Delsarte–Yudin and Cohn–Woo three-point bounds for 57 particles on the sphere S⁷ with the Gaussian core exp(−2r²)

N = 57 classical particles lie on the unit sphere in ℝ⁸, and r is the chord between two. The energy E sums exp(−2r²) over all 1596 pairs, and E₀ is its minimum.

Bounds are rounded outwards (lower ones down, upper ones up). The percentages that pairs and triples leave or close come from the printed bounds.

With t = x·y = 1 − r²/2, a pair has f(t) = exp(4t − 4). The zonal polynomials of S⁷ are P₁ = t, P₂ = (8t² − 1)/7, P₃ = (10t³ − 3t)/7, P₄ = (40t⁴ − 20t² + 1)/21, P₅ = (56t⁵ − 40t³ + 5t)/21, … By the addition theorem, each structure factor S_k = 1 + (2/57) Σ_pairs P_k(t) is a sum of squares. For h = Σ c_k P_k,
E = 1624.5 c₀ − 28.5 h(1) + Σ_pairs (f − h) + 28.5 Σ_(k≥1) c_k S_k,
so E₀ ≥ 1624.5 c₀ − 28.5 h(1) if h ≤ f and c₁, c₂, … ≥ 0.

Where should h touch f? The uniform moments are ⟨t^j⟩ = 0, 1/8, 0, 3/80, 0, … If S₁ to S_m vanished, a particle's 56 partners would have Σ t^j = 57⟨t^j⟩ − 1 = −1, 49/8, −1, 91/80, −1, … up to j = m. Rule m, the Gauss or Radau quadrature for these sums, puts w partners at each root t of a polynomial. As f's derivatives are nonnegative, its Hermite interpolant there is an h ≤ f. Each has c_k ≥ 0, and proves E₀ ≥ 28.5 Σ w f. The last column is the rule's own 1 + Σ w P_(m+1)(t), which no real configuration can make negative. All entries are calculated from the unrounded t and w.
m | polynomial | t (w) | f(t) | lower bound | S_(m+1)
1 | 56t + 1 | −0.018 (56) | 0.01705 | 27.2 | −7.0
2 | (t + 1)(440t − 41) | −1 (5.69), 0.093 (50.31) | 0.0003355, 0.02659 | 38.1 | −6.6
3 | 384t² + 56t − 41 | −0.408 (23.4), 0.262 (32.6) | 0.003586, 0.05221 | 50.90 | −0.64
4 | (t + 1)(410t² + 30t − 41) | −1 (0.55), −0.355 (25.25), 0.282 (30.2) | 0.0003355, 0.004429, 0.05653 | 51.848 | 0.97
At m = 5, 130t³ + 280t² + 17t − 28 has a root outside (−1, 1). Rule 4 has S₆ = 2.8, S₇ = 0.082, S₈ = 0.88, S₉ = 0.64, S₁₀ = 1.8, and nothing negative up to k = 18, so by duality those degrees add nothing.

For an explicit h of degree 4, round the nodes to −1, −0.4, −0.4, 0.3, 0.3 (doubled where h is tangent). Calculated unrounded and shown to 6 decimals, f's divided differences are
order 0: 0.000335, 0.003698, 0.003698, 0.06081, 0.06081
order 1: 0.005604, 0.014791, 0.081589, 0.24324
order 2: 0.015312, 0.095425, 0.230931
order 3: 0.061625, 0.19358
order 4: 0.101504
h = 0.000335 + 0.005604(t + 1) + 0.015312(t + 1)(t + 0.4) + 0.061625(t + 1)(t + 0.4)² + 0.101504(t + 1)(t + 0.4)²(t − 0.3)
= 0.017052 + 0.073209t + 0.168869t² + 0.21388t³ + 0.101504t⁴
= 0.041967 + 0.137373 P₁ + 0.192168 P₂ + 0.149716 P₃ + 0.053289 P₄.
Here f − h = (t + 1)(t + 0.4)²(t − 0.3)² f⁽⁵⁾(ξ)/120 ≥ 0, h(1) = 0.57451 and E₀ ≥ 51.80.

Could real particles follow rule 4? Call its shells A, B, C. The polynomials ℓ_a = Σ ℓ_ak P_k that are 1 on shell a and 0 on the others are 0.0302 + 0.0885 P₁ + 1.0583 P₂, 0.3817 − 1.7488 P₁ − 2.1305 P₂, 0.5881 + 1.6603 P₁ + 1.0722 P₂. Sums of their products would be uniform averages, so a pair in shell c, at t, would carry 57 Σ ℓ_ak ℓ_bk P_k(t)/n_k − ℓ_a(1)δ_bc − ℓ_b(1)δ_ac triangles with the other sides a and b, where n_k = 1, 8, 35 counts harmonics. The table uses the unrounded t and ℓ, and takes each triangle on one of its sides.
ab on c | Gram determinant | count
AA on A | −4 | −0.534
AB on A | −1.836 | 1.586
AC on A | −0.516 | −1.506
BB on A | −0.504 | −6.096
BC on A | −0.005 | 29.762
CC on A | −0.318 | 1.945
BB on B | 0.533 | 7.573
BC on B | 0.74 | 16.812
CC on B | 0.659 | 12.745
CC on C | 0.807 | 18.509
The count is negative for AA on A, AC on A and BB on A. The count is positive, although a negative determinant forbids the triangle, for AB on A, BC on A and CC on A.

For three distinct particles x, y, z let u = x·y, v = x·z, p = y·z − uv and q = (1 − u²)(1 − v²). The zonal polynomials of the azimuths about x become Q₀ = 1, Q₁ = p, Q₂ = (7p² − q)/6, Q₃ = (3p³ − pq)/2, Q₄ = (33p⁴ − 18p²q + q²)/16, Q₅ = (143p⁵ − 110p³q + 15pq²)/48, … Averaged over triples, M_k[i, j] = 55⟨u^i v^j Q_k⟩ + ⟨u^(i+j) (1 − u²)^k⟩ is positive semidefinite, by the same addition theorem, and the Gram determinant requires q ≥ p². A semidefinite program adds this up to total degree D, and interval arithmetic verifies its bound.
D | moments | nearest shells t (w) with w > 0.06, uncertified | lower bound | seconds
8 | 40 | −1 (0.5), −0.91 (0.1), −0.35 (25.3), 0.28 (30.2) | 51.903 | 0.3
10 | 66 | −1 (0.2), −0.83 (0.7), −0.35 (24), −0.1 (1.6), 0.29 (29.4) | 52.002 | 0.5
12 | 101 | …, −0.88 (0.2), −0.58 (3.4), −0.31 (22.6), 0.17 (2.5), 0.29 (27) | 52.068 | 1.1
14 | 146 | −1 (0.3), −0.59 (2.4), −0.33 (23.2), 0.14 (4), 0.3 (26.1) | 52.107 | 3.3
16 | 203 | −1 (0.4), −0.54 (4), −0.31 (21.9), 0.22 (8.5), 0.31 (21.1) | 52.111 | 10
At D = 14 and 16 the partners aren't all resolved into sharp shells. Each t is a group's mean, and the rms spread about the means is 0.04 and 0.04.

The best of 1000 numerical descents has, numerically, 19 kinds of site, with t from −0.971 to 0.405. Its verified energy gives 52.111 ≤ E₀ ≤ 52.441. Random positions average 73.17, so the correlation energy (the amount that the upper bound saves) is 20.73. Pairs alone leave 2.9% of the correlation energy. Triples close 9.3% of that at D = 8, 26.0% at D = 10, 37.1% at D = 12, 43.7% at D = 14 and 44.4% at D = 16, leaving 1.6%.

At D = 12 the gain over pairs (uncertified) falls to 31% without M₁, 48% without M₂ and 27% without M₃. It stays above 95% without any one of q ≥ p², M₀, M₄ and M₅. These tests don't cover the other constraints. At D = 16, S₁ to S₆ are 0, 0.0012, 0, 0.041, 1.1, 2.3 in the relaxed optimum (where 0 means under 10⁻⁴) and 2.6×10⁻⁷, 0.00092, 0.0032, 0.053, 1.4, 1.8 in the trial. On the trial, the certificate's slack comes from penalized triangles (40%), M₃ (30%), M₄ (12%), M₂ (12%) and smaller terms (6%).